Charge transfer with four strictly correlated electrons on 9 sites of a Lieb lattice

A finite lattice model has four electrons, at most one per site. The sites are A (1,0), B (1,1), C (1,2), D (0,3), E (1,3), F (2,3), G (3,3), H (3,4), J (1,5):

    A
    B
    C
  D E F G
        H
    J

The Coulomb pair energy 120/r is rounded to w = 120, 85, 60, 54, 42, 40, 38, 33, 30, 27, 24 at squared distances r² = 1, 2, 4, 5, 8, 9, 10, 13, 16, 20, 25. For 0 ≤ x ≤ 0.8 the mean occupations are ρ = A 0.6, B 0.4, C x, D x, E 0.4, F 0.8 − x, G 0.9 − x, H 0.4, J 0.5. A plan is a mixture of configurations (lists of occupied sites) with these means, and V(x) is the least mean repulsion of any plan.

The pair energies are
    B   C  D   E   F   G   H  J
A 120  60 38  40  38  33  27 24
B     120 54  60  54  42  33 30
C         85 120  85  54  42 40
D            120  60  40  38 54
E                120  60  54 60
F                    120  85 54
G                        120 42
H                            54

Lower bounds. For a potential u on the sites, let c be the least of repulsion minus summed u over the 126 configurations. Averaging over a plan gives V(x) ≥ c + Σ u_i ρ_i(x), a line of slope u_C + u_D − u_F − u_G. Each u below is optimal at the stated x, and a configuration that attains c is in brackets.
1. At x = 0, u = (62, 93, 73, 18, 100, 189, 159, 112, 0) has c = 357 − 456 = −99 (ABFH) and Σuρ = 453.5 − 257x, so V ≥ 354.5 − 257x.
2. At x = 0.8, u = (57, 139, 149, 93, 136, 72, 17, 0, 11) has c = 334 − 343 = −9 (ABEJ) and Σuρ = 222.6 + 153x, so V ≥ 213.6 + 153x.
3. Lines 1 and 2 cross at x ≈ 0.34, where u = (57, 95, 108, 57, 111, 127, 79, 36, 0) has c = 310 − 301 = 9 (ACDG) and Σuρ = 303.7 − 41x, so V ≥ 312.7 − 41x.
4. Lines 1 and 3 cross at x ≈ 0.19, where u = (58, 93, 73, 22, 100, 148, 118, 75, 0) has c = 357 − 374 = −17 (ABFH) and Σuρ = 366.6 − 171x, so V ≥ 349.6 − 171x.
5. Lines 2 and 3 cross at x ≈ 0.51, where u = (29, 67, 98, 65, 118, 94, 29, 18, 0) has c = 366 − 286 = 80 (ACDF) and Σuρ = 199.9 + 40x, so V ≥ 279.9 + 40x.
6. Lines 1 and 4 cross at x ≈ 0.06, where u = (62, 93, 73, 18, 100, 152, 122, 75, 0) has c = 357 − 382 = −25 (ABFH) and Σuρ = 375.8 − 183x, so V ≥ 350.8 − 183x.
7. Lines 3 and 4 cross at x ≈ 0.28, where u = (58, 93, 73, 22, 79, 127, 118, 75, 0) has c = 357 − 353 = 4 (ABFH) and Σuρ = 341.4 − 150x, so V ≥ 345.4 − 150x.
8. Lines 3 and 5 cross at x ≈ 0.40, where u = (55, 93, 107, 57, 110, 103, 55, 35, 0) has c = 310 − 274 = 36 (ACDG) and Σuρ = 260.1 + 6x, so V ≥ 296.1 + 6x.
9. Lines 2 and 5 cross at x ≈ 0.59, where u = (51, 89, 99, 66, 119, 76, 11, 0, 1) has c = 334 − 260 = 74 (ABEJ) and Σuρ = 185 + 78x, so V ≥ 259 + 78x.
10. Lines 3 and 8 cross at x ≈ 0.35, where u = (57, 95, 108, 57, 111, 105, 57, 36, 0) has c = 310 − 279 = 31 (ACDG) and Σuρ = 266.3 + 3x, so V ≥ 297.3 + 3x.
11. Lines 5 and 8 cross at x ≈ 0.48, where u = (47, 85, 107, 65, 118, 103, 47, 27, 0) has c = 366 − 322 = 44 (ACDF) and Σuρ = 244.9 + 22x, so V ≥ 288.9 + 22x.
12. Lines 2 and 9 cross at x ≈ 0.61, where u = (60, 142, 152, 92, 136, 76, 20, 0, 10) has c = 334 − 348 = −14 (ABEJ) and Σuρ = 231 + 148x, so V ≥ 217 + 148x.
13. Lines 2 and 12 cross at x = 0.68, where u = (60, 142, 152, 93, 136, 75, 20, 0, 11) has c = 334 − 349 = −15 (ABEJ) and Σuρ = 230.7 + 150x, so V ≥ 215.7 + 150x.

Upper bounds. At both ends, and wherever the highest line changes, a plan attains it:
x = 0: 0.4 BFGJ + 0.2 AEGH + 0.1 AEFG + 0.1 AEFH + 0.1 AFGH + 0.1 AFGJ costs 0.4·342 + 0.2·334 + 0.1·411 + 0.1·364 + 0.1·423 + 0.1·311 = 354.5.
Lines 1 and 6, x = 3.7/74 = 0.05: 0.4 BFGJ + 0.25 AEGH + 0.1 AEFH + 0.1 AFGJ + 0.05 ACFH + 0.05 ADFG + 0.05 AEFG costs 0.4·342 + 0.25·334 + 0.1·364 + 0.1·311 + 0.05·337 + 0.05·329 + 0.05·411 = 341.65.
Lines 6 and 4, x = 1.2/12 = 0.1: 0.4 BFGJ + 0.2 AEGH + 0.1 ACFH + 0.1 ADFG + 0.1 AEFH + 0.1 AEGJ costs 0.4·342 + 0.2·334 + 0.1·337 + 0.1·329 + 0.1·364 + 0.1·259 = 332.5.
Lines 4 and 7, x = 4.2/21 = 0.2: 0.2 ACFH + 0.2 BEGJ + 0.2 BFGJ + 0.1 ADFG + 0.1 ADFH + 0.1 AEGH + 0.1 AEGJ costs 0.2·337 + 0.2·294 + 0.2·342 + 0.1·329 + 0.1·286 + 0.1·334 + 0.1·259 = 315.4.
Lines 7 and 3, x = 32.7/109 = 0.3: 0.4 BEGJ + 0.2 ACFH + 0.2 ADFH + 0.1 ACGJ + 0.1 ADFG costs 0.4·294 + 0.2·337 + 0.2·286 + 0.1·253 + 0.1·329 = 300.4.
Lines 3 and 10, x = 15.4/44 = 0.35: 0.4 BEGJ + 0.25 ADFH + 0.15 ACFH + 0.1 ACDG + 0.05 ACFJ + 0.05 ACGJ costs 0.4·294 + 0.25·286 + 0.15·337 + 0.1·310 + 0.05·301 + 0.05·253 = 298.35.
Lines 10 and 8, x = 1.2/3 = 0.4: 0.3 BEGJ + 0.2 ADFH + 0.1 ACDG + 0.1 ACEH + 0.1 ACFJ + 0.1 ACGJ + 0.1 BDFH costs 0.3·294 + 0.2·286 + 0.1·310 + 0.1·343 + 0.1·301 + 0.1·253 + 0.1·324 = 298.5.
Lines 8 and 11, x = 7.2/16 = 0.45: 0.35 BEGJ + 0.15 ACDH + 0.15 ACFJ + 0.15 ADFH + 0.1 ACDG + 0.05 ACEH + 0.05 BDFH costs 0.35·294 + 0.15·290 + 0.15·301 + 0.15·286 + 0.1·310 + 0.05·343 + 0.05·324 = 298.8.
Lines 11 and 5, x = 9/18 = 0.5: 0.4 BEGJ + 0.3 ACDH + 0.1 ACDF + 0.1 ACFJ + 0.1 ADFH costs 0.4·294 + 0.3·290 + 0.1·366 + 0.1·301 + 0.1·286 = 299.9.
Lines 5 and 9, x = 20.9/38 = 0.55: 0.35 ACDH + 0.35 BEGJ + 0.1 ACDF + 0.05 ACEH + 0.05 ACFJ + 0.05 ADFJ + 0.05 BDFJ costs 0.35·290 + 0.35·294 + 0.1·366 + 0.05·343 + 0.05·301 + 0.05·268 + 0.05·306 = 301.9.
Lines 9 and 12, x = 42/70 = 0.6: 0.4 ACDH + 0.3 BEGJ + 0.1 ACDF + 0.1 ACEJ + 0.1 BDFJ costs 0.4·290 + 0.3·294 + 0.1·366 + 0.1·344 + 0.1·306 = 305.8.
Lines 12 and 13, x = 1.3/2 = 0.65: 0.35 ACDH + 0.2 ACEJ + 0.15 BDFJ + 0.15 BEGJ + 0.05 ACDG + 0.05 BCDH + 0.05 BDEG costs 0.35·290 + 0.2·344 + 0.15·306 + 0.15·294 + 0.05·310 + 0.05·372 + 0.05·376 = 313.2.
Lines 13 and 2, x = 2.1/3 = 0.7: 0.3 ACDH + 0.2 ACEJ + 0.1 ACDJ + 0.1 BCDH + 0.1 BDEG + 0.1 BDFJ + 0.1 BEGJ costs 0.3·290 + 0.2·344 + 0.1·301 + 0.1·372 + 0.1·376 + 0.1·306 + 0.1·294 = 320.7.
x = 0.8: 0.3 ACDJ + 0.2 ACEJ + 0.2 BCDH + 0.1 ACDH + 0.1 BDEG + 0.1 BDEH costs 0.3·301 + 0.2·344 + 0.2·372 + 0.1·290 + 0.1·376 + 0.1·359 = 336.
Mixing neighbouring plans attains it in between, so V is exact throughout. Its greatest sag below its end-to-end chord is 48.06, and relative to that the largest gap was 67% with 2 lines, 24% with 3, 18% with 4, 5.1% with 5 to 7, 2.9% with 8, 0.88% with 9 or 10, 0.78% with 11 and 0.12% with 12.

At a kink two potentials are optimal, so their difference stops a combination of counts n from fluctuating:
x | slope | in every optimal plan
0.05 | −257 → −183 | n(FGH) = 2
0.1 | −183 → −171 | n(D) − n(AFG) = −2
0.2 | −171 → −150 | n(EF) = 1
0.3 | −150 → −41 | 74n(CD) + 71n(E) + 41n(B) + 39n(FJ) + 38n(A) = 151, and also n(FJ) = 1
0.35 | −41 → 3 | n(FG) = 1
0.4 | 3 → 6 | 2n(DJ) + n(CEH) = 3
0.45 | 6 → 22 | 2n(DE) + n(CFJ) = 3
0.5 | 22 → 40 | 2n(DEJ) + n(CFH) = 4
0.55 | 40 → 78 | 21n(AB) − 19n(FGH) = 2
0.6 | 78 → 148 | 44n(BC) + 17n(D) + 8n(E) − 9n(FH) = 52, and also n(BC) = 1
0.65 | 148 → 150 | n(DJ) − n(F) = 1
0.7 | 150 → 153 | n(DEHJ) = 2
For any bias b between −150 and −41, V(x) − bx is least at x = 0.3.